Solvable potentials from below for a quartic double well

A particle on the line has H = −d²/dx² + V with V = x⁴/2 + 2x³ − 4x² + 2x (ħ²/2m = 1). E₀ < E₁ < … are its levels. Bound the first levels from below, each by its own solvable potential, and enclose the spacing E₁ − E₀.

Bounds are rounded outwards (lower ones down, upper ones up). Percentages and bounds on E₁ − E₀ come from the rounded numbers as printed.

By the min–max principle, V ≥ V₀ + C everywhere puts each level at least C above the matching level of V₀. The best V₀ can differ for each n.

Level n = 0. The harmonic potential V₀ = 9x²/4 + 18x has levels eₙ = (3/2)(2n + 1) − 36. Since
  V − V₀ + 289/8 = x⁴/2 + 2x³ − 25x²/4 − 16x + 289/8 = (1/2)(x² + 2x − 25/3)² + (1/12)(x + 4)² + 5/72 ≥ 0
min–max gives E₀ ≥ −69/2 − 289/8 = −565/8.

Level n = 1. The harmonic potential V₀ = 9x²/4 + 18x has levels eₙ = (3/2)(2n + 1) − 36. Since
  V − V₀ + 217/6 = x⁴/2 + 2x³ − 25x²/4 − 16x + 217/6 = (1/2)(x² + 2x − 25/3)² + (1/12)(x + 4)² + 1/9 ≥ 0
min–max gives E₁ ≥ −63/2 − 217/6 = −203/3.

Level n = 2. With the same comparison to V₀ = 9x²/4 + 18x, min–max gives E₂ ≥ −57/2 − 217/6 = −194/3.

Upper bounds. The eigenvalues of H on any two-dimensional subspace, its Ritz values, lie above E₀ and E₁ in turn. Take φ = e^(−5(x + 4)²/2) and the orthogonal χ = (x + 4)φ. Matrix elements are taken as (g, Hh) = ∫(g′h′ + Vgh). Averaging over the normalized φ², x is Gaussian with mean −4 and variance 1/10, so ⟨x⟩ = −4, ⟨x²⟩ = 161/10, ⟨x³⟩ = −326/5, ⟨x⁴⟩ = 26563/100, ⟨x⁵⟩ = −5443/5 and ⟨x⁶⟩ = 897443/200. Then
  (φ, Hφ) = ⟨x⁴/2 + 2x³ + 21x² + 202x + 400⟩ = 26563/200 − 652/5 + 3381/10 − 808 + 400 = −13497/200
  (φ, Hχ) = ⟨x⁵/2 + 4x⁴ + 29x³ + 286x² + 1203x + 1580⟩ = −5443/10 + 26563/25 − 9454/5 + 23023/5 − 4812 + 1580 = 1/50
  (χ, Hχ) = ⟨x⁶/2 + 6x⁵ + 45x⁴ + 402x³ + 2342x² + 6352x + 6241⟩ = 897443/400 − 32658/5 + 239067/20 − 131052/5 + 188531/5 − 25408 + 6241 = −2337/400
  ‖χ‖² = ⟨x² + 8x + 16⟩ = 161/10 − 32 + 16 = 1/10
The Ritz values solve (E + 13497/200)(E + 2337/40) = 1/250, so E₀ ≤ −12591/200 − √((453/100)² + 1/250) < −67.4 and E₁ ≤ −12591/200 + √((453/100)² + 1/250) < −58.4.

So −70.7 ≤ E₀ ≤ −67.4 and −67.7 ≤ E₁ ≤ −58.4. These don't separate the levels, and give only E₁ − E₀ ≤ 12.3. Numerically (not certified) the levels are −67.52, −58.64 and −50.03, so the lower bounds −70.7, −67.7 and −64.7 miss by 36%, 102% and 165% of the first spacing.